Where Temple's bound loses for ¹Σ⁺, ³Σ⁺ and ³Π in two electrons on charges 3/2, 1, 1 and 1 (line, R = 2 bohr)

Two electrons move in the continuum around fixed point charges: X(1), X(2), X(3) and X(4) lie on a line in that order, with spacing R, where R = 2. In atomic units Ĥ = h₁ + h₂ + 1/r₁₂, with h = −∇²/2 − (3/2)/r_X(1) − 1/r_X(2) − 1/r_X(3) − 1/r_X(4). Energies omit the Coulomb energy among the centres, 2·1/2 + (3/2)/2 + 1/4 + (3/2)/4 + (3/2)/6 = 2.625. The point group is C∞v, of whose rotations about the z axis only multiples of 45° are used to sort the states. In each of the sectors ¹Σ⁺ (totally symmetric), ³Σ⁺ and ³Π (transforming like x), the levels are E₀ ≤ E₁ ≤ …, with each multiplet counted once. How is a trial function's residual spread over kinetic energy, and what does weighting it gain?

Bounds are rounded outwards (lower ones and ρ down, upper ones up), and gaps and percentages come from the printed numbers. Gaps, w and w·m are rounded up, and shares of ‖r‖² down.

Certified lower bounds on the levels of h include −2.1556 (1σ), −1.8870 (2σ), −1.5617 (3σ), −1.1677 (1π) and −0.9479 (2π). Their sums bound the levels of Ĥ, as the repulsion is positive. Bazley's projection, 1/r₁₂ ≥ (Q r₁₂ Q)⁻¹ with Q spanned by the pairs of 39 orbitals, restores part of it:

sector | some low configurations without repulsion | Bazley's E₀ ≥ | Bazley's E₁ ≥
¹Σ⁺ | (1σ)² −4.3112, 1σ 2σ −4.0426, (2σ)² −3.7740 | −3.7954 | −3.5428
³Σ⁺ | 1σ 2σ −4.0426, 1σ 3σ −3.7173, 2σ 3σ −3.4487 | −3.7373 | −3.3882
³Π | 1σ 1π −3.3233, 1σ 2π −3.1035, 2σ 1π −3.0547 | −2.9938 | −2.8120

For a normalized ψ of K symmetrized correlated Gaussians, λ = ⟨Ĥ⟩ is an upper bound and r = (Ĥ − λ)ψ is the residual. If λ < ρ ≤ E₁, then (Ĥ − E₀)(Ĥ − ρ) ≥ 0, which gives Temple's E₀ ≥ λ − ‖r‖²/(ρ − λ). Even with half its kinetic energy, h is certified to stay above −3.9. So with T the electrons' kinetic energy and any s > 0, Ĥ + c ≥ (T + s)/2 for c = 7.8 + s/2. Dividing the product by Ĥ + c discounts the residual's short wavelengths, and gives the weighted bound E₀ ≥ λ − μ(ρ + c)/(ρ − λ) for a certified μ ≥ 2⟨r|(T + s)⁻¹|r⟩. Both norms are rounded up far enough to cover the rounding of λ.

Both norms come from m(t) = ⟨r|exp(−tT)|r⟩, in which kinetic energies above about 1/t are damped: ‖r‖² = m(0), and μ must be at least 2∫exp(−st)m(t)dt over t > 0. That integrand is convex, so trapezoids overestimate it, and any μ ≥ Σ w·m will do. The weight w is exp(−st) times the lengths of the intervals beside t, with 2/s for the unbounded one. Each sector's first table has m for several bases, and that sum for the largest, all rounded up. Its second compares some smaller bases' gaps with their error, estimated by the height δ of their λ above the best one.

¹Σ⁺ has ρ = −3.543, s = 2 and c = 8.8:

t | m, K = 16 | m, K = 64 | m, K = 256 | w | w·m
0 | 0.962 | 0.297 | 0.0440 | 2.00×10⁻⁵ | 8.80×10⁻⁷
2×10⁻⁵ | not computed | not computed | 0.00555 | 0.000100 | 5.55×10⁻⁷
0.0001 | not computed | not computed | 0.00188 | 0.000480 | 9.03×10⁻⁷
0.0005 | not computed | 0.0600 | 0.000585 | 0.00190 | 1.12×10⁻⁶
0.002 | 0.372 | 0.0238 | 0.000201 | 0.00947 | 1.91×10⁻⁶
0.01 | 0.159 | 0.00704 | 5.95×10⁻⁵ | 0.0471 | 2.81×10⁻⁶
0.05 | 0.0467 | 0.00177 | 1.46×10⁻⁵ | 0.172 | 2.52×10⁻⁶
0.2 | 0.0107 | 0.000368 | 2.38×10⁻⁶ | 0.637 | 1.52×10⁻⁶
1 | 0.000803 | 3.11×10⁻⁵ | 1.46×10⁻⁷ | 0.244 | 3.57×10⁻⁸

The sum is at most 1.23×10⁻⁵. With μ = 1.23×10⁻⁵ and λ = −3.784116 the gap is 1.23×10⁻⁵·5.257/0.241116 ≤ 0.000269, against Temple's 0.0440/0.241116 ≤ 0.183. So E₀ ∈ [−3.784385, −3.784116].

K | λ | δ | ‖r‖² | μ | Temple gap/δ | weighted gap/δ
2 | −3.580 | 0.204 | 1.78 | 0.212 | 236 | 148
4 | −3.676 | 0.108 | 1.76 | 0.150 | 123 | 55
8 | −3.738 | 0.0461 | 1.40 | 0.0745 | 156 | 44
16 | −3.769 | 0.0151 | 0.962 | 0.0281 | 282 | 43

³Σ⁺ has ρ = −3.389, s = 2 and c = 8.8:

t | m, K = 16 | m, K = 64 | m, K = 256 | w | w·m
0 | 0.937 | 0.242 | 0.0381 | 2.00×10⁻⁵ | 7.62×10⁻⁷
2×10⁻⁵ | not computed | not computed | 0.00368 | 0.000100 | 3.68×10⁻⁷
0.0001 | not computed | 0.0860 | 0.00121 | 0.000480 | 5.81×10⁻⁷
0.0005 | not computed | 0.0363 | 0.000368 | 0.00190 | 7.00×10⁻⁷
0.002 | 0.319 | 0.0134 | 0.000126 | 0.00947 | 1.20×10⁻⁶
0.01 | 0.120 | 0.00410 | 3.37×10⁻⁵ | 0.0471 | 1.59×10⁻⁶
0.05 | 0.0284 | 0.000944 | 7.15×10⁻⁶ | 0.172 | 1.23×10⁻⁶
0.2 | 0.00678 | 0.000188 | 1.18×10⁻⁶ | 0.637 | 7.52×10⁻⁷
1 | 0.000581 | 1.25×10⁻⁵ | 7.28×10⁻⁸ | 0.244 | 1.78×10⁻⁸

The sum is at most 7.21×10⁻⁶. With μ = 7.21×10⁻⁶ and λ = −3.731315 the gap is 7.21×10⁻⁶·5.411/0.342315 ≤ 0.000114, against Temple's 0.0381/0.342315 ≤ 0.112. So E₀ ∈ [−3.731429, −3.731315].

K | λ | δ | ‖r‖² | μ | Temple gap/δ | weighted gap/δ
2 | −3.560 | 0.171 | 1.87 | 0.195 | 64 | 36
4 | −3.644 | 0.0873 | 1.80 | 0.128 | 81 | 31
8 | −3.693 | 0.0383 | 1.40 | 0.0627 | 120 | 29
16 | −3.720 | 0.0113 | 0.937 | 0.0200 | 251 | 29
32 | −3.7292 | 0.00212 | 0.489 | 0.00450 | 678 | 34

³Π has ρ = −2.812, s = 2 and c = 8.8 (its Gaussians also reach ³Φ, which Bazley's bound puts above −2.6516):

t | m, K = 16 | m, K = 64 | m, K = 256 | w | w·m
0 | 0.498 | 0.164 | 0.0292 | 0.000100 | 2.92×10⁻⁶
0.0001 | not computed | not computed | 0.00145 | 0.000500 | 7.25×10⁻⁷
0.0005 | not computed | 0.0203 | 0.000588 | 0.00190 | 1.12×10⁻⁶
0.002 | 0.118 | 0.00827 | 0.000283 | 0.00947 | 2.69×10⁻⁶
0.01 | 0.0462 | 0.00301 | 0.000131 | 0.0471 | 6.18×10⁻⁶
0.05 | 0.0186 | 0.000951 | 4.76×10⁻⁵ | 0.172 | 8.19×10⁻⁶
0.2 | 0.00581 | 0.000219 | 1.19×10⁻⁵ | 0.637 | 7.59×10⁻⁶
1 | 0.000617 | 1.75×10⁻⁵ | 9.85×10⁻⁷ | 0.244 | 2.41×10⁻⁷

The sum is at most 2.97×10⁻⁵. With μ = 2.97×10⁻⁵ and λ = −2.988932 the gap is 2.97×10⁻⁵·5.988/0.176932 ≤ 0.001006, against Temple's 0.0292/0.176932 ≤ 0.166. So E₀ ∈ [−2.989938, −2.988932].

K | λ | δ | ‖r‖² | μ | Temple gap/δ | weighted gap/δ
2 | −2.877 | 0.112 | 1.37 | 0.119 | 188 | 98
4 | −2.926 | 0.0629 | 1.13 | 0.0696 | 158 | 58
8 | −2.966 | 0.0229 | 0.721 | 0.0297 | 204 | 50

At most 2.72 m(t) of ‖r‖² can lie at kinetic energies T < 1/t, so the rest lies higher. That share is shown for the largest basis, using a lower bound on its ‖r‖². The table also gives the factors by which the error and the two norms fall as K grows, and the enclosure's width relative to the ionization energy (the ion's ground energy, from a separate trial function, less this level's upper bound: −2.153 + 3.784 = 1.631 for ¹Σ⁺, −2.153 + 3.731 = 1.578 for ³Σ⁺, −2.153 + 2.988 = 0.835 for ³Π).

sector | share of ‖r‖² | K | δ falls by | μ by | ‖r‖² by | width | seconds for the largest basis
¹Σ⁺ | 1 − 2.72·0.00188/0.0438 ≥ 88% at T > 10000 | 4 → 16 | 7.2 | 5.3 | 1.8 | 0.016% | 47
³Σ⁺ | 1 − 2.72·0.00368/0.0380 ≥ 73% at T > 50000 | 8 → 32 | 18 | 14 | 2.9 | 0.0072% | 55
³Π | 1 − 2.72·0.00145/0.0291 ≥ 86% at T > 10000 | 2 → 8 | 4.9 | 4.0 | 1.9 | 0.12% | 86